A one-dimensional cluster A₂B₂C with contact forces

The real line holds two bosons A of mass 2, two bosons B of mass 1 and a fixed centre C. H = Σpᵢ²/2mᵢ + Σgᵢⱼδ(xᵢ − xⱼ) over ten pairs (ħ = 1), where g(AA) = 2, g(AB) = −4, g(AC) = −3, g(BB) = 0 and g(BC) = 1. Is A₂B₂C stable, and where is the bottom E of its spectrum?

Decimal bounds, including those on the margin of stability, are rounded outwards (lower ones down, upper ones up). Percentages come from the printed bounds.

A pair of reduced mass μ has the cusp exp(−κ|x|), with κ = −μg: κ(AA) = −2 × 1 = −2, κ(AB) = 4 × 2/3 = 8/3, κ(AC) = 3 × 2 = 6, κ(BB) = 0 × 1/2 = 0 and κ(BC) = −1 × 1 = −1. So AB is bound at −½ × 8/3 × 4 = −16/3 and AC is bound at −½ × 6 × 3 = −9.

Share each particle's kinetic energy equally among its attractive pairs (three for A, two for B), which then have reduced masses μ(AB) = 3/2 and μ(AC) = 6. Dropping the AA and BC repulsion leaves E ≥ −Σμg²/2 = −102.

Barta: E is at least the least Hψ/ψ of any positive ψ. The product ψ of the ten cusps cancels every δ, and decays in each gap at the rate a = Σκ of the pairs spanning it. With vᵢ = −∂ᵢ ln ψ/mᵢ, the 16 orderings up to reflection have
ordering | a | v | Hψ/ψ = −Σ½mv² | probability, rounded to sum to 1
AABBC | 28/3, 68/3, 49/3, 10 | −14/3, −20/3, 19/3, 19/3, 0 | −319/3 | 0.0077
AABCB | 28/3, 68/3, 49/3, 13/3 | −14/3, −20/3, 19/3, 0, 13/3 | −287/3 | 0.0177
AACBB | 28/3, 68/3, 26/3, 13/3 | −14/3, −20/3, 0, 13/3, 13/3 | −85 | 0.0335
ABABC | 28/3, 25/3, 49/3, 10 | −14/3, 1, −4, 19/3, 0 | −175/3 | 0.0209
ABACB | 28/3, 25/3, 49/3, 13/3 | −14/3, 1, −4, 0, 13/3 | −143/3 | 0.0483
ABBAC | 28/3, 25/3, 22/3, 10 | −14/3, 1, 1, −4/3, 0 | −221/9 | 0.0466
ABBCA | 28/3, 25/3, 22/3, 28/3 | −14/3, 1, 1, 0, 14/3 | −401/9 | 0.0499
ABCAB | 28/3, 25/3, 25/3, 13/3 | −14/3, 1, 0, 2, 13/3 | −107/3 | 0.0946
ABCBA | 28/3, 25/3, 25/3, 28/3 | −14/3, 1, 0, −1, 14/3 | −401/9 | 0.0220
ACABB | 28/3, 22/3, 26/3, 13/3 | −14/3, 0, −2/3, 13/3, 13/3 | −41 | 0.1034
ACBAB | 28/3, 22/3, 25/3, 13/3 | −14/3, 0, −1, 2, 13/3 | −107/3 | 0.1075
BAABC | 13/3, 25/3, 49/3, 10 | −13/3, −2, −4, 19/3, 0 | −445/9 | 0.0451
BAACB | 13/3, 25/3, 49/3, 13/3 | −13/3, −2, −4, 0, 13/3 | −349/9 | 0.1040
BABAC | 13/3, 25/3, 22/3, 10 | −13/3, −2, 1, −4/3, 0 | −47/3 | 0.1004
BACAB | 13/3, 25/3, 25/3, 13/3 | −13/3, −2, 0, 2, 13/3 | −241/9 | 0.1019
BBAAC | 13/3, 26/3, 22/3, 10 | −13/3, −13/3, 2/3, −4/3, 0 | −21 | 0.0965
The least value, in AABBC, proves E ≥ −319/3 ≥ −106.3334. The probabilities go as 1/Πa, halved for ABCBA and BACAB with no separate mirror image, and averaging with their unrounded values gives E ≤ −37.2677.

The v need not be a gradient. Squaring ∂ᵢ + mᵢvᵢ proves E ≥ −max Σ½mv² whenever the separation speeds of two neighbours, before and after their exchange, add up to at least −2g: −4 for AA, 8 for AB, 6 for AC, 0 for BB and −2 for BC. The centre C keeps v = 0. The optimum rounds to this, with v reversed and negated in mirror images.
ordering | v | Σ½mv²
AABBC | −2.32, −4.32, 4.16, 4.16, 0 | 41.3504
AABCB | −2.49, −4.49, 5.03, 0, 2.16 | 41.34345
AACBB | −2.88, −4.88, 0, 3.03, 3.03 | 41.2897
ABABC | −4.57, −1.33, −1.81, 5.72, 0 | 41.40465
ABACB | −4.9, −1.52, −3.04, 0, 3.72 | 41.326
ABBAC | −5.91, −2.01, −2.01, −1.54, 0 | 41.3398
ABBCA | −4.59, 0.57, 0.57, 0, 4.46 | 41.2846
ABCAB | −4.42, 0.52, 0, 2.96, 5.1 | 41.4382
ABCBA | −4.43, 1.43, 0, −1.43, 4.43 | 41.2947
ACABB | −3.92, 0, 1.12, 4.98, 4.98 | 41.4212
ACBAB | −4.24, 0, −1.48, 2.66, 5.5 | 41.2734
BAABC | −5.7, −0.94, −2.94, 5.58, 0 | 41.3404
BAACB | −6.22, −1.6, −3.6, 0, 3.58 | 41.2724
BABAC | −7.34, −3.24, −1.24, −1.76, 0 | 41.3018
BACAB | −5.46, −2.4, 0, 2.4, 5.46 | 41.3316
BBAAC | −6.08, −6.08, −0.08, −2.08, 0 | 41.2992
In ABCAB, for instance, AB has 4.94 + 3.06 = 8 with BACAB, BC has −0.52 − 1.48 = −2 with ACBAB, CA has 2.96 + 3.04 = 6 with ABACB and AB has 2.14 + 5.86 = 8 with ABCBA. Hence E ≥ −41.4382.

For an upper bound, let the rate in a gap depend freely on the two groups that it separates: a = 9 for A–AB₂C, 4.9 for B–A₂BC, 12.4 for C–A₂B₂, 19.9 for A₂–B₂C, 9.4 for AB–ABC, 9.5 for AC–AB₂, 9.4 for B₂–A₂C and 16.4 for BC–A₂B.
ordering | probability | v | Σ½mv² | contacts Σga
AABBC | 0.0111 | −4.5, −5.45, 3.5, 4, 0 | 64.08 | 18 − 79.6 + 12.4 = −49.2
AABCB | 0.0280 | −4.5, −5.45, 3.5, 0, 4.9 | 68.08 | 18 − 79.6 + 16.4 + 4.9 = −40.3
AACBB | 0.0489 | −4.5, −5.45, 0, 4.5, 4.9 | 72.08 | 18 − 59.7 + 9.4 = −32.3
ABABC | 0.0235 | −4.5, −0.4, −3.5, 4, 0 | 40.58 | −36 − 37.6 − 65.6 + 12.4 = −126.8
ABACB | 0.0594 | −4.5, −0.4, −3.5, 0, 4.9 | 44.59 | −36 − 37.6 − 49.2 + 4.9 = −117.9
ABBAC | 0.0405 | −4.5, −0.4, −0.1, −1.45, 0 | 22.44 | −36 − 38 − 37.2 = −111.2
ABBCA | 0.0558 | −4.5, −0.4, −0.1, 0, 4.5 | 40.59 | −36 + 9.5 − 27 = −53.5
ABCAB | 0.1036 | −4.5, −0.4, 0, 2.25, 4.9 | 37.40 | −36 + 9.4 − 28.2 − 19.6 = −74.4
ABCBA | 0.0282 | −4.5, −0.4, 0, 0.4, 4.5 | 40.66 | −36 + 9.4 + 9.4 − 36 = −53.2
ACABB | 0.1025 | −4.5, 0, 0.05, 4.5, 4.9 | 42.38 | −27 − 28.5 − 37.6 = −93.1
ACBAB | 0.1025 | −4.5, 0, 0.1, 2.25, 4.9 | 37.32 | −27 + 9.5 − 37.6 − 19.6 = −74.7
BAABC | 0.0431 | −4.9, −2.25, −3.5, 4, 0 | 37.32 | −19.6 + 18.8 − 65.6 + 12.4 = −54
BAACB | 0.1090 | −4.9, −2.25, −3.5, 0, 4.9 | 41.32 | −19.6 + 18.8 − 49.2 + 4.9 = −45.1
BABAC | 0.0744 | −4.9, −2.25, −0.1, −1.45, 0 | 19.18 | −19.6 − 37.6 − 38 − 37.2 = −132.4
BACAB | 0.0951 | −4.9, −2.25, 0, 2.25, 4.9 | 34.14 | −19.6 − 28.2 − 28.2 − 19.6 = −95.6
BBAAC | 0.0744 | −4.9, −4.5, −0.05, −1.45, 0 | 24.24 | −37.6 + 19 − 37.2 = −55.8
The unrounded entries give E ≤ −38.7648, and sums of 3, 8 and 24 such functions, with identical particles told apart and then symmetrized, give −39.0111, −39.4775 and −39.7008 (3.3 s).

Against E ≤ −39.7008, relative gaps are 157% for shared kinetic energy, 168% for Barta and 4.1% for the unrounded v, whose bound is −41.3339 (40 ms). Dropping the AA repulsion lowers that to −48.191. Dropping the BC repulsion lowers that to −47.319. Uncertified, the optimum's multipliers (and the trial state) give probability 0.105 (0.110) to BAACB, 0.102 (0.110) to ACABB and 0.106 (0.108) to ABCAB, the trial state's three likeliest orderings, while ⟨δ⟩ is 2.80 (2.95) for AA, 3.49 (3.37) for AB, 6.26 (6.19) for AC, 2.11 (2.20) for BB and 2.56 (2.88) for BC.

The same bound on the fragments gives thresholds of at least −27.0470 for B + A₂BC, at least −23.4953 for C + A₂B₂, at least −19.9807 for AC + AB₂, at least −19.4102 for AB + ABC, at least −19.0003 for A + AB₂C, at least −13.5200 for B₂ + A₂C, at least −10.7573 for BC + A₂B and 0 for A₂ + B₂C. So A₂B₂C is stable, by at least 12.6538, or about 32% of |E|.